Fermions at fillings 2/7, 3/7 and 3/4 of the lowest Landau level, with V₁ = 1 and V₃ = 0.2

Spin-polarized fermions on the infinite plane are confined to the lowest Landau level, with ν particles per flux quantum. A pair with relative angular momentum m costs Vₘ, with V₁ = 1 and V₃ = 0.2, and all others zero. We bound e, the least energy per particle, in this projected model.

Bounds are rounded outwards: lower ones down, and upper ones (the trial states' energies) up. Gaps and percentages come from the printed numbers.

The guiding centres Rⱼ have a structure factor s = ⟨|Σⱼ exp(ik·Rⱼ)|²⟩/N ≥ 0, averaged over angles and without the mean density's peak. Write x = k² and [f] = ∫s f exp(−x/2) dx. A particle has on average aₘ = 2ν − 2(−1)ᵐ + [Lₘ] ≥ 0 partners of relative angular momentum m, with Laguerre's Lₘ(x). The statistics make aₘ = 0 for even m. Pairs of holes can't be negative in number either, so aₘ ≥ 8 − 4/ν for odd m. With U = L₁ + 0.2L₃ = 6/5 − (8/5)x + (3/10)x² − (1/30)x³, e = ½ΣVₘaₘ = 1.2ν + 1.2 + [U]/2. Since s ≥ 0, any W ≤ U has [W] ≤ [U]. A certificate is a W whose moment the constraints bound from below. Interval arithmetic proves each inequality for all x > 0.

Those are the pair constraints. For three-fermion operators O, ⟨O†O + OO†⟩ ≥ 0 gives matrix conditions on the same unknowns. T2 is for a pair with odd m and a hole with angular momentum j about it, up to some m + j. Its diagonal is aₘ/4 + [ψ] ≥ 1, where ψ = 2(i!/(i + l)!) xˡ Lᵢ⁽ˡ⁾(x)² exp(−x/2), i = min(m, j) and l = |m − j|. T1 is for three particles, up to some total angular momentum, and starts with 3a₁ + a₃ ≥ 16 − 16/(3ν).

ν = 2/7. No short certificate was found that gains much.

ν = 3/7. Take W = U.

So [W] = −856/315 + 0.4a₁ + 0.2(3a₁ + a₃ − 32/9), and e ≥ 12/7 − 428/315 = 16/45.

ν = 3/4. Use the same certificate.

So [W] = −1 + (a₁ − 8/3) + 0.2(a₃ − 8/3), and e ≥ 2.1 − 0.5 = 1.6.

Upper bounds come from Hartree–Fock states. Uniform occupation gives 2νΣVₘ, and each density wave adds its direct energy less its exchange. Laughlin's 1/p state has aₘ = 0 for m < p, so its energy is at most the largest that the constraints then allow. Three crystals that converged poorly, and one with nearly the same aₘ as another, are left out.

State | ν = 2/7 | ν = 3/7 | ν = 3/4
uniform occupation | 0.686 | 1.029 | 1.8000
stripes | 0.282 (period 4.2) | 0.651 (period 4) | 1.6693 (period 4.3)
triangular Wigner crystal | 0.157 | 0.592 | 1.6283 (of holes)
Laughlin fluid | 0.333 (1/3 with quasiholes) | – | –
triangular crystal of 2-particle bubbles | – | 0.714 | 1.7687 (of holes)
domains of Laughlin's 1/3 and 2/3 | – | 0.792 | –

Optimized lower bounds follow, first from the pair constraints up to a given m, and last with one group of them left out.

Constraints | ν = 2/7 | ν = 3/7 | ν = 3/4 | Time
m ≤ 3 | 0 | 0 | 1.6000 | <0.01 s
m ≤ 5 | 0 | 0.266 | 1.6000 | 0.02 s
m ≤ 7 | 0 | 0.268 | 1.6000 | 0.03 s
m ≤ 11 | 0 | 0.287 | 1.6000 | 0.04 s
m ≤ 15 | 0 | 0.288 | 1.6000 | 0.05 s
m ≤ 19 | 0 | 0.288 | 1.6000 | 0.07 s
pairs and T1 to 15 | 0 | 0.355 | 1.6000 | 0.07 s
pairs and T2 to 4 | 0 | 0.299 | 1.6000 | 0.09 s
pairs and T2 to 10 | 0.032 | 0.415 | 1.6000 | 0.3 s
pairs and T1 to 15 and T2 to 16 | 0.045 | 0.420 | 1.6000 | 0.9 s
m ≤ 19 without aₘ ≥ 0 | −0.272 | 0.262 | 1.5999 | –
m ≤ 19 without hole pairs | – | – | 1.4649 | –

With gaps relative to the best trial energy:
At ν = 2/7, 0.045 ≤ e ≤ 0.157 (71%); T1 and T2 close 29% of the gap that pairs leave.
At ν = 3/7, 0.420 ≤ e ≤ 0.592 (29%); T1 and T2 close 43% of the gap that pairs leave.
At ν = 3/4, 1.6000 ≤ e ≤ 1.6283 (1.7%); T1 and T2 add nothing visible to the pair constraints.

The first amplitudes at the relaxations' optima are uncertified, and 0 means under 0.0005. They're left out for ν = 2/7.

m | 1 | 3 | 5 | 7
ν = 3/7: aₘ with pair constraints | 0 | 2.89 | 3.65 | 0
with T1 and T2 | 0.29 | 2.74 | 2.22 | 1.21
in the best trial state | 0.74 | 2.22 | 2.07 | 1.27
ν = 3/4: aₘ with pair constraints | 2.67 | 2.67 | 3.74 | 3.10
in the best trial state | 2.69 | 2.85 | 3.14 | 3.26